Weighted clusters for a Kitaev-type model in a field on the square-hexagon-dodecagon lattice, K = (1, 1, 1), h = 0.2

Spins 1/2 with Pauli matrices σ = (X, Y, Z) sit on the infinite square-hexagon-dodecagon lattice (4.6.12). Its 2D cell has twelve sites (A1 to A12), and A11(−1,0) is A11 shifted by (−1,0) cells. Each cell's 18 bonds form three symmetry classes:
class 1, K₁ = 1: x-bonds A1–A2, A3–A5, A6–A7; y-bonds A4–A9, A8–A12, A10–A11 (making dimers)
class 2, K₂ = 1: z-bonds A1–A12, A2–A8, A3–A4, A5–A9, A6–A11, A7–A10 (making dimers)
class 3, K₃ = 1: x-bonds A4–A11(−1,0), A8–A9(0,1), A10–A12(1,−1); y-bonds A1–A3, A2–A6, A5–A7 (making dimers)
H = Σ K σᵞᵢσᵞⱼ − h Σ (Xᵢ + Yᵢ + Zᵢ) counts each bond once, with h = 0.2. Here γ is the bond's own axis. Bound the ground-state energy per site, e.

Bounds are rounded outwards (lower ones down, upper ones up), and the levels in the term-by-term sum down. Gaps and percentages come from the printed numbers.

Let k₁, k₂, k₃ be the means of ⟨σᵞσᵞ⟩ over each class and m that of ⟨X + Y + Z⟩ over the sites. Then e = 0.5 k₁ + 0.5 k₂ + 0.5 k₃ − 0.2 m. A symmetry that permutes the bonds' axes permutes X, Y and Z with them, by a rotation that includes time reversal if the permutation is odd. One bond is diagonal in Bell states, with levels −1, −1, 1, 1. X + Y + Z is ±√3. Term by term, e ≥ −(3/2) × 1 − 0.3465 = −1.8465.

Any state bounds e from above. These repeat a unit along the given cell vectors, perhaps with commuting or disjoint gates on top, so that interval arithmetic can evaluate them on the infinite lattice.
optimized unit | repeated by | e ≤
twelve unentangled spins | (1,0) (0,1) | −0.53 + 10⁻⁶
twelve spins with 18 commuting gates exp(−iθSᶻSᶻ), one a bond, in local axes | (1,0) (0,1) | −0.7375
two 12-site clusters | (1,0) (1,−2) | −0.7897
two 12-site clusters joined by six 4-site gates | (1,0) (1,−2) | −0.8040

For Anderson's cluster bound, spread one cell's total couplings, 6 for k₁, 6 for k₂, 6 for k₃ and −2.4 for m, over the matching terms in a cluster, to make an operator W. Averaged over its symmetry copies, ⟨W⟩ = 12e in the ground state, so e ≥ λ/12 for its lowest eigenvalue λ. The weights can be tuned, and other terms added with weights that cancel over equivalent places, since neither changes that average. These are four of 28 clusters tried with tuned weights, each the best trade-off of bound and simplicity in its size range, except III, picked as a weaker contrast:
I, a class-1 bond with its four neighbours: A1, A2, A8, A12, A3, A6
II, a square with its four neighbours: A1, A2, A8, A12, A3, A6, A9(0,1), A10(−1,1)
III, a class-2 bond with its four neighbours and two further sites: A1, A12, A2, A8, A3, A10(−1,1), A4, A7(−1,1)
IV, a class-1 bond with two of its four neighbours and six further sites: A1, A2, A3, A6, A5, A7, A4, A11, A9, A10

The table has certified lower bounds on e, with the number of free weights in brackets. The gap is from a row's best bound to the best trial state's energy, relative to that energy's magnitude, 0.8040.
cluster | sites | bonds by class | equal weights | tuned weights | added one- and two-site terms | added three-site terms | gap | seconds
I | 6 | 2+2+2 | −0.9937 | −0.9450 (3) | −0.8843 (23) | −0.8834 (50) | 9.9% | 0.9
II | 8 | 2+2+4 | −0.9647 | −0.9206 (1) | −0.8823 (7) | none free | 9.7% | 0.6
III | 8 | 2+4+2 | −1.0046 | −0.9396 (5) | −0.8831 (48) | not run | 9.8% | 4
IV | 10 | 5+4+3 | −0.9344 | −0.8939 (8) | not run | not run | 11% | 2
On II, tuned weights close 27% of the gap from −0.9647, added one- and two-site terms 24% and added three-site terms none.

Number the sites of IV from 1 to 10. Each row's terms share its weight evenly.
for | terms | equal weight | mean in a ground state of that W | tuned weight
k₁ | 1–2 | 1.2 | −0.539 | 0.33
k₁ | 3–5, 4–6 | 2.4 | −0.401 | 4.89
k₁ | 7–9, 8–10 | 2.4 | −0.677 | 0.78
k₂ | 3–7, 4–8 | 3 | −0.551 | 2.36
k₂ | 5–9, 6–10 | 3 | −0.585 | 3.64
k₃ | 1–3, 2–4 | 4 | −0.682 | 2.44
k₃ | 5–6 | 2 | −0.606 | 3.56
m | 1, 2 | −0.48 | 0.324 | −0.25
m | 3, 4 | −0.48 | 0.008 | −0.59
m | 5, 6 | −0.48 | 0.065 | −0.79
m | 7, 8 | −0.48 | 0.487 | −0.32
m | 9, 10 | −0.48 | 0.439 | −0.45
Equal weights let k₁ be −0.677 on 7–9 but −0.401 on the equivalent 3–5. Tuning gives these two terms the weights 0.39 and 2.4, and both means become −0.493 in a mixture of the tuned W's lowest states. With these rounded weights, interval Cholesky factorization proves W ≥ −10.7265, so e ≥ −0.8939.

The best lower bound is the table's entry for II with added one- and two-site terms, whose certificate isn't printed. So −0.8823 ≤ e ≤ −0.8040, which is 0.2740 to 0.3523 below the unentangled state's −0.53. Diagonalizing 12 sites with periods (1,0) (0,1) gives an uncertified −0.8308.
uncertified mean | optimum of cluster II | best trial state | difference × coefficient in e
k₁ | −0.5690 | −0.6229 | −0.0270
k₂ | −0.5623 | −0.6217 | −0.0297
k₃ | −0.5687 | −0.3039 | 0.1324
m | 0.1613 | 0.1491 | 0.0024
The last column adds up to 0.0781, which differs from cluster II's gap of 0.0783 owing to rounding.

Retuning cluster II, without added terms, at other values of h gives these bounds, beside its uncertified means:
h | e ≥ | k₁ | k₂ | k₃ | m
0 | −0.8661 | −0.58 | −0.58 | −0.58 | 0.00
0.4 | −1.0357 | −0.53 | −0.52 | −0.48 | 0.68
0.6 | −1.1928 | −0.47 | −0.44 | −0.41 | 0.89
1 | −1.6223 | −0.28 | −0.26 | −0.22 | 1.25
Used as a trial state at another h, the original ground state has energy e + (−m)(h − 0.2), which can't be below that row's bound. Since e ≤ −0.8040, h = 0.6 gives m ≤ (−1.1928 + 0.8040)/(−0.4) ≤ 0.972 and h = 0 gives m ≥ (−0.8661 + 0.8040)/0.2 ≥ −0.311.